Anticommuting sets for the transverse-field Ising model on an infinite chain of corner-sharing tetrahedra

Each site has a spin ½ with Pauli matrices X, Y, Z, and a string is a product of these. H is the sum of h over all shifts of the site numbers by multiples of 3. Enclose the ground-state energy per cell, e₀, for
  (a) h = −Z₁Z₂ − Z₁Z₃ + 3Z₁Z₄ − Z₂Z₃ + 3Z₂Z₄ + 3Z₃Z₄ − 2X₁ − X₂ − X₃
  (b) h = −4Z₁Z₂ − 4Z₁Z₃ − 4Z₁Z₄ − 4Z₂Z₃ − 4Z₂Z₄ − 4Z₃Z₄ − 3X₁ − 3X₂ − 3X₃
  (c) h = −Z₁Z₂ − Z₁Z₃ + 2Z₁Z₄ + 2Z₂Z₃ − 3Z₂Z₄ − 3Z₃Z₄ − 5X₁ − 5X₂ − 5X₃

Bounds are rounded outwards (lower ones down, upper ones up). Percentages come from the rounded numbers as printed.

(a) Giving each term its own lowest eigenvalue, e₀ ≥ −16. After averaging the state over shifts, a string and its shifts have the same mean. These terms anticommute:
  Z₁Z₂ with X₁, X₂
  Z₁Z₃ with X₁, X₃
  Z₁Z₄ with X₁, X₄
  Z₂Z₃ with X₂, X₃
  Z₂Z₄ with X₂, X₄
  Z₃Z₄ with X₃, X₄
A sum Σ aP of mutually anticommuting strings squares to Σ a², so it is at least −√(Σ a²). Splitting the terms into such groups,
  −2X₁ + 3Z₁Z₄ ≥ −√(4 + 9) = −√13
  −X₂ + 3Z₂Z₄ ≥ −√(1 + 9) = −√10
  −X₃ + 3Z₃Z₄ ≥ −√(1 + 9) = −√10
  −Z₁Z₂ − Z₁Z₃ − Z₂Z₃ ≥ −3 (term by term)
and e₀ ≥ −3 − 2√10 − √13 ≥ −12.9302.

Putting a = ⟨P⟩ gives Σ⟨P⟩² ≤ 1 on any such set. These inequalities can be added with weights, even where the sets overlap. The weighted sets
  1 × {Z₁Z₂, X₁}
  1 × {Z₁Z₃, X₁}
  1 × {Z₂Z₃, X₂}
  3 × {Z₁Z₄, X₁}
  2 × {Z₂Z₄, X₂}
  1 × {Z₂Z₄, X₄}
  3 × {Z₃Z₄, X₃}
add up to ⟨Z₁Z₂⟩² + ⟨Z₁Z₃⟩² + 3⟨Z₁Z₄⟩² + ⟨Z₂Z₃⟩² + 3⟨Z₂Z₄⟩² + 3⟨Z₃Z₄⟩² + 6⟨X₁⟩² + 3⟨X₂⟩² + 3⟨X₃⟩² ≤ 12. By Cauchy–Schwarz, with each squared coupling divided by its coefficient in that sum,
  ⟨h⟩² ≤ 12·(1 + 1 + 9/3 + 1 + 9/3 + 9/3 + 4/6 + 1/3 + 1/3) = 160,
so e₀ ≥ −4√10 ≥ −12.6492.

For an upper bound, start from the uniform mixture with Z₁Z₂ = Z₂Z₃ = 1, Z₂Z₄ = −1, repeated every three sites. With c = cos θ and s = sin θ, U = exp(iθG/2) has U†PU = cP + i·sPG if P anticommutes with G. Apply U, with all its repeats, in turn for
  G = Z₂Y₄, c₁ = 40/41, s₁ = 9/41
  G = Y₂Z₃, c₂ = 40/41, s₂ = −9/41
  G = Z₂Y₃, c₃ = 40/41, s₃ = −9/41
Only products of the fixed strings have nonzero means in the starting state, so ⟨Z₁Z₂⟩ = c₁c₂ = 1600/1681, ⟨Z₁Z₃⟩ = c₁c₃ = 1600/1681, ⟨Z₁Z₄⟩ = −c₁² = −1600/1681, ⟨Z₂Z₃⟩ = c₂c₃ = 1600/1681, ⟨Z₂Z₄⟩ = −c₁c₂ = −1600/1681, ⟨Z₃Z₄⟩ = −c₁c₃ = −1600/1681, ⟨X₁⟩ = s₁ = 9/41, ⟨X₂⟩ = −s₂c₃ = 360/1681, ⟨X₃⟩ = −c₂s₃ = 360/1681. This gives ⟨h⟩ = −1600/1681 − 1600/1681 + 3·(−1600/1681) − 1600/1681 + 3·(−1600/1681) + 3·(−1600/1681) − 2·(9/41) − 360/1681 − 360/1681 ≤ −12.2891.

Hence −12.6492 ≤ e₀ ≤ −12.2891, a gap of 2.9% of the trial energy's depth below the spectrum's mean (at 0). A ring of 12 sites gives −12.343 (uncertified).

(b) Term by term, e₀ ≥ −33. Grouping the terms,
  −3X₁ − 4Z₁Z₂ ≥ −√(9 + 16) = −5
  −3X₂ − 4Z₂Z₃ ≥ −√(9 + 16) = −5
  −3X₃ − 4Z₁Z₃ ≥ −√(9 + 16) = −5
  −4Z₁Z₄ − 4Z₂Z₄ − 4Z₃Z₄ ≥ −12 (term by term)
and e₀ ≥ −27.

The weighted sets
  1 × {Z₁Z₂, X₁}
  1 × {Z₁Z₃, X₃}
  1 × {Z₂Z₃, X₂}
  1 × {Z₁Z₄, X₁}
  1 × {Z₂Z₄, X₂}
  1 × {Z₃Z₄, X₃}
add up to ⟨Z₁Z₂⟩² + ⟨Z₁Z₃⟩² + ⟨Z₁Z₄⟩² + ⟨Z₂Z₃⟩² + ⟨Z₂Z₄⟩² + ⟨Z₃Z₄⟩² + 2⟨X₁⟩² + 2⟨X₂⟩² + 2⟨X₃⟩² ≤ 6. By Cauchy–Schwarz,
  ⟨h⟩² ≤ 6·(16 + 16 + 16 + 16 + 16 + 16 + 9/2 + 9/2 + 9/2) = 657,
so e₀ ≥ −3√73 ≥ −25.6321.

For an upper bound, take the state (unnormalized, with Z = 1 on ↑), repeated every three sites:
  |↑↓↓⟩ + |↓↑↓⟩ + 7|↓↓↓⟩ on sites 2, 3 and 4, with ⟨X₂⟩ = ⟨X₃⟩ = 14/51, ⟨Z₂⟩ = ⟨Z₃⟩ = −49/51, ⟨X₄⟩ = 0, ⟨Z₄⟩ = −1, ⟨Z₂Z₃⟩ = 47/51, ⟨Z₂Z₄⟩ = ⟨Z₃Z₄⟩ = 49/51
A term's mean is the product of its parts' means in the blocks. This gives ⟨h⟩ = −4·(−1)·(−49/51) − 4·(−1)·(−49/51) − 4·(−1)·(−1) − 4·(47/51) − 4·(49/51) − 4·(49/51) − 3·(14/51) − 3·(14/51) = −420/17 ≤ −24.7058.

Hence −25.6321 ≤ e₀ ≤ −24.7058, a gap of 3.7% of the trial energy's depth below the spectrum's mean (at 0). A ring of 12 sites gives −24.936.

(c) Term by term, e₀ ≥ −27. Grouping the terms,
  −5X₁ + 2Z₁Z₄ ≥ −√(25 + 4) = −√29
  −5X₂ − 3Z₂Z₄ ≥ −√(25 + 9) = −√34
  −5X₃ − 3Z₃Z₄ ≥ −√(25 + 9) = −√34
  −Z₁Z₂ − Z₁Z₃ + 2Z₂Z₃ ≥ −4 (term by term)
and e₀ ≥ −4 − √29 − 2√34 ≥ −21.0471.

The weighted sets
  1 × {Z₁Z₂, X₁}
  1 × {Z₁Z₃, X₁}
  1 × {Z₂Z₃, X₂}
  1 × {Z₂Z₃, X₃}
  2 × {Z₁Z₄, X₁}
  3 × {Z₂Z₄, X₂}
  3 × {Z₃Z₄, X₃}
add up to ⟨Z₁Z₂⟩² + ⟨Z₁Z₃⟩² + 2⟨Z₁Z₄⟩² + 2⟨Z₂Z₃⟩² + 3⟨Z₂Z₄⟩² + 3⟨Z₃Z₄⟩² + 4⟨X₁⟩² + 4⟨X₂⟩² + 4⟨X₃⟩² ≤ 12. By Cauchy–Schwarz,
  ⟨h⟩² ≤ 12·(1 + 1 + 4/2 + 4/2 + 9/3 + 9/3 + 25/4 + 25/4 + 25/4) = 369,
so e₀ ≥ −3√41 ≥ −19.2094.

For an upper bound, take the state, repeated every three sites:
  7|↑↑↑⟩ + 4|↑↑↓⟩ + 6|↑↓↑⟩ + 6|↑↓↓⟩ + 6|↓↑↑⟩ + 6|↓↑↓⟩ + 4|↓↓↑⟩ + 7|↓↓↓⟩ on sites 2, 3 and 4, with ⟨X₂⟩ = ⟨X₃⟩ = 132/137, ⟨Z₂⟩ = ⟨Z₃⟩ = ⟨Z₄⟩ = 0, ⟨X₄⟩ = 128/137, ⟨Z₂Z₃⟩ = −7/137, ⟨Z₂Z₄⟩ = ⟨Z₃Z₄⟩ = 33/137
This gives ⟨h⟩ = 2·(−7/137) − 3·(33/137) − 3·(33/137) − 5·(128/137) − 5·(132/137) − 5·(132/137) = −2172/137 ≤ −15.8540.

Hence −19.2094 ≤ e₀ ≤ −15.8540, a gap of 21% of the trial energy's depth below the spectrum's mean (at 0). A ring of 12 sites gives −16.042.